A random-field ferromagnet on the square tube, repeating every 20 sites

The infinite square tube consists of the integer points (x, y, z) with y and z each 0 or 1, with metric R² = x² + y² + z². Spins σ = ±1 have H = −Σ J σσ′ − Σ η σ, with bonds on the pairs at R² = 1. The couplings have period (5,0,0). A cell's sites are a (0,0,0), b (1,0,0), c (2,0,0), d (3,0,0), e (4,0,0), f (0,1,0), g (1,1,0), h (2,1,0), i (3,1,0), j (4,1,0), k (0,0,1), l (1,0,1), m (2,0,1), n (3,0,1), o (4,0,1), p (0,1,1), q (1,1,1), r (2,1,1), s (3,1,1), t (4,1,1). Two letters name a bond, which may cross into the next cell. Unless listed, J = 1 and η = 0.

Sample 1: η = 1 on a; η = −2 on h; η = 2 on b, l; η = −3 on n; η = −4 on g, p; η = 4 on t.
Sample 2: η = −1 on j, q; η = 1 on o; η = −2 on r; η = 2 on t; η = −3 on c; η = 3 on d; η = 4 on f.
Sample 3: η = −1 on f, n; η = 1 on i; η = 2 on q; η = −3 on d; η = −4 on a; η = 4 on g, s.
Sample 4: η = −1 on t; η = 1 on e; η = 2 on c, r; η = −3 on s; η = 3 on m; η = −4 on j.

Bound each sample's ground-state energy per cell, E₀, over all configurations of the infinite lattice.

Per cell, E = −S + 2W, where S is the sum of the strengths |J| and |η|, and W is that sum over the broken (positive) terms. A path of bonds between opposite fields, written [a…b], must break a bond or an end's field. If such paths are weighted so that those through each term add to at most its strength, their total weight is at most W. Those tried here repeat no letter and have at most 6 terms.

Sample 1 has S = 62. Its shortest candidates have 3 terms ([bg], [pt]), and the best weights give W ≥ 2. Breaking bg, pt in every cell would pay for these, but gives [akp] no break. Allowing up to 4, 5 terms (15, 48 candidates) gives 8, 9.
The certificate puts weight 1 on [bg], [pt], [afp], [bch], [lmn], [lkp], [nst], [not], [hijt]. So E₀ ≥ −62 + 2·9 = −44.
Setting σ = +1 only on t breaks jt, ot, pt, st, a, b, l (a single letter is a field), so W = 9 and E₀ = −44. The shortest paths proved 22% of W.

Sample 2 has S = 57. Its shortest candidates have 3 terms ([cd], [fj], [jt]), and the best weights give W ≥ 2. Breaking cd, j in every cell would pay for these, but gives [fpq] no break. Allowing up to 4, 5 terms (11, 41 candidates) gives 4, 7.
The certificate puts weight 1 on [cd], [fj], [qpt], [rst], [chid], [cbgf], [dnmr]. So E₀ ≥ −57 + 2·7 = −43.
Setting σ = +1 on the whole cell breaks c, j, q, r, so W = 7 and E₀ = −43. The shortest paths proved 29% of W.

Sample 3 has S = 60. Its shortest candidates have 3 terms ([di], [fg], [ns]), and the best weights give W ≥ 3. Breaking di, fg, ns in every cell would pay for these, but gives [abg] no break. Allowing up to 4, 5 terms (12, 39 candidates) gives 5, 9.
The certificate puts weight 1 on [afg], [abg], [dns], [dis], [fpq], [aklq], [aeji], [dchg], [nots]. So E₀ ≥ −60 + 2·9 = −42.
Setting σ = +1 on the whole cell breaks a, d, f, n, so W = 9 and E₀ = −42. The shortest paths proved 33% of W. A ground state can break terms with spare strength only at zero density, and here these are bc, bl, cm, de, eo, fj, gq, hi, hr, jt, ko, kp, lm, mn, mr, pt, qr, rs, g, s.

Sample 4 has S = 56. Its shortest candidates have 3 terms ([ej], [rs]), and the best weights give W ≥ 2. Breaking ej, rs in every cell would pay for these, but gives [eot] no break. Allowing up to 4, 5, 6 terms (7, 34, 97 candidates) gives 3, 6, 8.
The certificate puts weight 1 on [ej], [rs], [mns], [cdij], [cbgfj], [jtpqr], [mrhis], [mlkot]. So E₀ ≥ −56 + 2·8 = −40.
Setting σ = +1 on the whole cell breaks j, s, t, so W = 8 and E₀ = −40. The shortest paths proved 25% of W. Strength is spare on ab, ae, af, ak, bl, ch, cm, de, dn, eo, fp, gh, gq, kp, lq, no, st.

All this took 0.3 s, with the cell's paths already listed.